A Delsarte–Yudin test of an eigenspace embedding of the point graph of a generalized quadrangle of order (3, 5) as a ground state of 1/(r² + 1)² on S¹⁷

N = 64 classical particles lie on the unit sphere in ℝ¹⁸, and r is the chord between two. The energy E sums 1/(r² + 1)² over all 2016 pairs, and E₀ is its minimum. The candidate is the vertices of the point graph of a generalized quadrangle of order (3, 5), which is distance-regular with intersection array {18, 15; 1, 6}, projected on the eigenspace −6 of its adjacency matrix and normalized.

Bounds are rounded outwards (lower ones down, upper ones up). Unlike other decimals, differences from a bound (also as percentages) use its printed value, and shares of the slack are rounded so that they add up.

A vertex has 18, 45 others at graph distances 1, 2. The eigenvalue equation for the inner products t_i at distance i reads 18t₁ = −6, 1 + 2t₁ + 15t₂ = −6t₁, so they are −1/3, 1/9. Their squares sum to 32/9 over all vertices, which confirms the dimension 64/(32/9) = 18.

With t = x·y = 1 − r²/2, a pair has f(t) = 1/(3 − 2t)². The zonal polynomials of S¹⁷ are P₁ = t, P₂ = (18t² − 1)/17, P₃ = (20t³ − 3t)/17, P₄ = (440t⁴ − 120t² + 3)/323, … Decimals are calculated from unrounded values, and then rounded.
t | partners n | f | P₂ | P₃ | P₄
−1/3 | 18 | 9/121 | 1/17 | 7/459 | −397/26163
1/9 | 45 | 81/625 | −7/153 | −223/12393 | 10403/2119203
So E/N = ½ Σ n f = 108459/30250. The candidate's structure factors S_k = 1 + Σ n P_k are S₁ = 0, S₂ = 0, S₃ = 640/1377, S₄ = 223168/235467, so it's a 2-design. Any configuration's S_k are sums of squares, and for h = Σ c_k P_k,
2E/N = 64c₀ − h(1) + Σ n (f − h) + Σ_(k≥1) c_k S_k.
A bound needs h ≤ f and c₁, c₂, … ≥ 0.

Interpolating f at its own −1/3, −1/3, 1/9, 1/9 gives Newton coefficients 9/121, 108/1331, 80676/831875, 0.0975885, and h = 0.119398 + 0.164049 P₁ + 0.142797 P₂ + 0.0829502 P₃. It proves E₀/N ≥ 3.5661, and misses the candidate by (c₃S₃)/2 ≈ 0.0193.

In an ideal 3-design, the 63 partners would have Σt = −1, Σt² = 23/9, Σt³ = −1. Gauss quadrature puts them at the roots of 405t² + 153t − 14, that is at −0.4539, 0.0762, with weights 10.94, 52.06. Let h touch f nearby. The divided differences of f at −4/9, −4/9, 1/10, 1/10 are
order 0: 81/1225, 81/1225, 25/196, 25/196
order 1: 2916/42875, 387/3430, 125/686
order 2: 4941/60025, 306/2401
order 3: 6966/84035
Newton's products expand as
t + 4/9 = 4/9 + P₁
(t + 4/9)² = 41/162 + (8/9) P₁ + (17/18) P₂
(t + 4/9)²(t − 1/10) = 13/540 + (419/1620) P₁ + (1207/1620) P₂ + (17/20) P₃
So h = 0.119178 + 0.162621 P₁ + (58616/420175) P₂ + (59211/840350) P₃. The slack f − h = (162/84035)(t + 4/9)²(t − 1/10)²(82 − 43t)/(3/2 − t)² is nonnegative on [−1, 1). Hence E₀/N ≥ (64c₀ − h(1))/2 ≈ (64 × 0.119178 − 0.491763)/2, and
3.5678 ≤ E₀/N ≤ 3.5855.

These bounds differ by 0.0177, which is 8.5% of the 0.208 saved over random positions. Of the slack, 6.5% comes from t = −1/3, 0.4% from t = 1/9 and 93.1% from S₃. The candidate is not a ground state: numerical descent reaches a verified E/N ≤ 3.5736, which is below the candidate's E/N by 0.0118, or 67% of the gap. So 3.5678 ≤ E₀/N ≤ 3.5736.

Lower degrees give 3.42 (degree 1, contacts at −0.016) and 3.525 (degree 2, contacts at −1, 0.025).